Density-matrix bounds for NF₂⁺ as the orbital space grows

The model geometry is C2v, with these bond lengths in Å: each N–F 1.23. Angle: F1–N–F2 108°. H(M) is the Coulomb Hamiltonian of 8 electrons in the 4 highest filled orbitals of restricted Hartree–Fock/def2-SVP and the first M − 4 of their MP2 natural virtual orbitals, with 8 inner orbitals (5 a₁, 3 b₂) kept full. This finite model is defined by its integrals in double precision, and its lower bounds say nothing about the continuum.

Orbitals (C2v labels; main atomic weights; outer means beyond the valence shells):
1 (b₁): π(N–F); F 2p 76%, N 2p 23%
2 (b₂): nonbonding; F 2p 100%
3 (a₂): nonbonding π; F 2p 100%
4 (a₁): in-plane π*(N–F); F 2p 42%, N 2p 36%
5 (b₁): π*(N–F); N 2p 69%, F 2p 20%, non-valence 11%
6 (a₁): partly outer F p
7 (b₂): σ*(N–F); N 2p 52%, F 2p 21%, non-valence 20%
8 (a₂): outer F p
9 (a₁): outer
10 (b₂), 11 (b₁): outer F p
12 (a₁): outer

E(M) is its lowest singlet eigenvalue, in millihartree (mEh) from the Hartree–Fock determinant Φ, at −252.5112 hartree. How tight are the lower bounds at M = 5, 6, 7, 8, 9, 11 and 12, and does a bound for one space hold in the next?

Energy bounds are rounded outwards (lower ones down, upper ones up), and the tabulated MP2, CCSD and CCSD(T) energies towards E. The gaps and percentages that follow come from the printed numbers, and are rounded up where marked ≤.

⟨H⟩ is linear in the one- and two-electron density matrices (the moments), so its minimum under conditions that every state obeys is a lower bound, here certified in interval arithmetic. The minimizing moments are called the optimum. With annihilators a, occupations n = a†a and their total N, ⟨B†B⟩ ≥ 0 for any linear combination B of monomials aa (D), a†a† (Q) or a†a (G). For aaa (T1) or a†aa (T2), the three-electron terms cancel in ⟨B†B + BB†⟩ ≥ 0. The moments are spin-invariant, and obey the sum rules ⟨X(N − 8)⟩ = ⟨XS_z⟩ = 0 for X = 1 or a†a.

The MP2 occupations of orbitals 5 to 12 are 0.035, 0.012, 0.011, 0.0063, 0.0059, 0.0033, 0.0029, 0.0017. Full CI gives the trial states Ψ, which are numerically exact.
M | determinants | totally symmetric singlet functions | distinct moments | E ≤
5 | C(5,4)² = 25 | 6 | 64 | −21.7457
6 | C(6,4)² = 225 | 33 | 117 | −44.0082
7 | C(7,4)² = 1,225 | 136 | 197 | −64.7210
8 | C(8,4)² = 4,900 | 468 | 316 | −83.4660
9 | C(9,4)² = 15,876 | 1,368 | 486 | −99.050
11 | C(11,4)² = 108,900 | 8,280 | 1,027 | −120.010
12 | C(12,4)² = 245,025 | 17,865 | 1,431 | −124.84

Lower bounds, each with its gap over the correlation energy −E(M) and its seconds (– was not run):
M | DQ | DQG | DQG+T1 | DQG+T1+T2
5 | −21.7458 (≤ 0.00046%, 0.01) | −21.7458 (≤ 0.00046%, 0.03) | −21.7458 (≤ 0.00046%, 0.04) | −21.7458 (≤ 0.00046%, 0.07)
6 | −125.4 (185%, 0.02) | −45.006 (2.3%, 0.04) | −44.731 (1.6%, 0.06) | −44.0322 (0.055%, 0.2)
7 | −386 (496%, 0.03) | −69.20 (6.9%, 0.09) | −66.635 (3.0%, 0.1) | −64.8789 (0.24%, 0.6)
8 | −511 (512%, 0.05) | −92.10 (10%, 0.1) | −86.76 (3.9%, 0.2) | −83.6633 (0.24%, 1.6)
9 | −711 (618%, 0.1) | −109.44 (10%, 0.2) | −104.12 (5.1%, 0.5) | −99.375 (0.33%, 3.8)
11 | −1042 (768%, 0.6) | −133.18 (11%, 0.9) | −128.22 (6.8%, 2.4) | −120.612 (0.50%, 23)
12 | −1169 (836%, 1.1) | −138.40 (11%, 2.1) | −133.59 (7.0%, 4.8) | –
At M = 5 there are only two holes, for which Q is exact.

At M = 6 (moments are uncertified), the DQG optimum violates T1, for example on orbitals 1 [π(N–F)], 3 [nonbonding π], 4 [in-plane π*(N–F)] and 5 [π*(N–F)]. Take B₁ = a₄↓a₄↑a₃↑, B₂ = a₃↑a₁↓a₁↑ and B₃ = a₅↓a₅↑a₃↑ (braces are anticommutators).
rounded mean of | Ψ | DQG
{B₁†, B₁} = n₃↑n₄↑n₄↓ + (1−n₃↑)(1−n₄↑)(1−n₄↓) = 1 − n₃↑ − n₄↑ − n₄↓ + n₃↑n₄↑ + n₃↑n₄↓ + n₄↑n₄↓ | 0.98702 | 0.98652
{B₂†, B₂} = n₁↑n₁↓n₃↑ + (1−n₁↑)(1−n₁↓)(1−n₃↑) | 0.97964 | 0.97973
{B₃†, B₃} = n₃↑n₅↑n₅↓ + (1−n₃↑)(1−n₅↑)(1−n₅↓) | 0.00783 | 0.00736
{B₁†, B₂} = [n₃↑ + (1−n₃↑)]a†₄↑a†₄↓a₁↓a₁↑ = a†₄↑a†₄↓a₁↓a₁↑ | 0.00290 | 0.00303
{B₁†, B₃} = [n₃↑ + (1−n₃↑)]a†₄↑a†₄↓a₅↓a₅↑ = a†₄↑a†₄↓a₅↓a₅↑ | −0.03582 | −0.03630
{B₂†, B₃} = [n₃↑ + (1−n₃↑)]a†₁↑a†₁↓a₅↓a₅↑ = a†₁↑a†₁↓a₅↓a₅↑ | −0.07769 | −0.07785
For B = B₁ + 2B₂ + 24B₃, the last column gives ⟨B†B + BB†⟩ = 0.98652 + 4×0.97973 + 576×0.00736 + 4×0.00303 − 48×0.03630 − 96×0.07785 = −0.05908, against 0.24966 in Ψ. Alone, this 3×3 block gives E ≥ −44.999, closing 0.7% of the gap.

At M = 6, the DQG optimum violates T2, for example on orbitals 1 [π(N–F)] and 5 [π*(N–F)]. Take B₁ = a†₅↓a₅↑a₁↑ and B₂ = a†₁↓a₅↑a₁↑.
rounded mean of | Ψ | DQG
{B₁†, B₁} = n₁↑n₅↑(1−n₅↓) + (1−n₁↑)(1−n₅↑)n₅↓ = n₅↓ + n₁↑n₅↑ − n₁↑n₅↓ − n₅↑n₅↓ | 0.00428 | 0.00407
{B₂†, B₂} = n₁↑(1−n₁↓)n₅↑ + (1−n₁↑)n₁↓(1−n₅↑) | 0.00025 | −0.00002
{B₁†, B₂} = −[n₁↑n₅↑ − (1−n₁↑)(1−n₅↑)]a†₁↓a₅↓ = (1 − n₁↑ − n₅↑)a†₁↓a₅↓ | −0.00099 | −0.00109
The last column's −0.00002 for B₂ is already impossible, and the cross term makes it worse. For B = B₁ + 3B₂, ⟨B†B + BB†⟩ = 0.00407 − 9×0.00002 − 6×0.00109 = −0.00265, against 0.00059 in Ψ. Alone, this 2×2 block gives E ≥ −44.897, closing 11% of the gap.

At M = 7, the DQG optimum violates T1, for example on orbitals 2 [nonbonding], 4 [in-plane π*(N–F)] and 7 [σ*(N–F)]. For B = a₇↑a₄↑a₂↑, {B†, B} = n₂↑n₄↑n₇↑ + (1−n₂↑)(1−n₄↑)(1−n₇↑) = 1 − n₂↑ − n₄↑ − n₇↑ + n₂↑n₄↑ + n₂↑n₇↑ + n₄↑n₇↑ has the mean 0.0001 in Ψ, but −0.0010 in that optimum. Alone, this inequality gives E ≥ −69.04, closing 3.6% of the gap.

At M = 7, the DQG optimum violates T2, for example on orbitals 4 [in-plane π*(N–F)], 6 [partly outer F p] and 7 [σ*(N–F)]. For B = a†₆↓a₇↑a₄↑, {B†, B} = n₄↑(1−n₆↓)n₇↑ + (1−n₄↑)n₆↓(1−n₇↑) = n₆↓ − n₄↑n₆↓ + n₄↑n₇↑ − n₆↓n₇↑ has the mean 0.0005 in Ψ, but −0.0013 in that optimum. Alone, this inequality gives E ≥ −68.94, closing 5.8% of the gap.

The best bounds enclose the fall in E at each step. The last two columns name the first trial state that lies below the smaller space's lower bound.
step | at least | at most | undercuts DQG | undercuts DQ
5 → 6 | −21.7458 − (−44.0082) = 22.2624 | −21.7457 − (−44.0322) = 22.2865 | M = 6 | M = 6
6 → 7 | −44.0322 − (−64.7210) = 20.6888 | −44.0082 − (−64.8789) = 20.8707 | M = 7 | none here
7 → 8 | −64.8789 − (−83.4660) = 18.5871 | −64.7210 − (−83.6633) = 18.9423 | M = 8 | none here
8 → 9 | −83.6633 − (−99.050) = 15.3867 | −83.4660 − (−99.375) = 15.909 | M = 9 | none here
9 → 11 | −99.375 − (−120.010) = 20.635 | −99.050 − (−120.612) = 21.562 | M = 11 | none here
11 → 12 | −120.612 − (−124.84) = 4.228 | −120.010 − (−133.59) = 13.58 | none here | none here
So a bound does not carry over: the best one for M = 5, 6, 7, 8, 9 or 11 is provably false in the next space.

Floating-point approximations, and the side of E(M) on which the bounds put them:
M | MP2 | CCSD | CCSD(T)
5 | −16.8 above | −21.7457 undecided | −21.7457 undecided
6 | −35.1 above | −42.41 above | −43.72 above
7 | −54.5 above | −62.1 above | −64.43 above
8 | −69.6 above | −81.4 above | −83.14 above
9 | −82.8 above | −96.7 above | −98.54 above
11 | −98.8 above | −116.5 above | −119.28 above
12 | −102.8 above | −121.1 above | −124.11 above
With all 30 virtual orbitals, MP2 gives −156.0.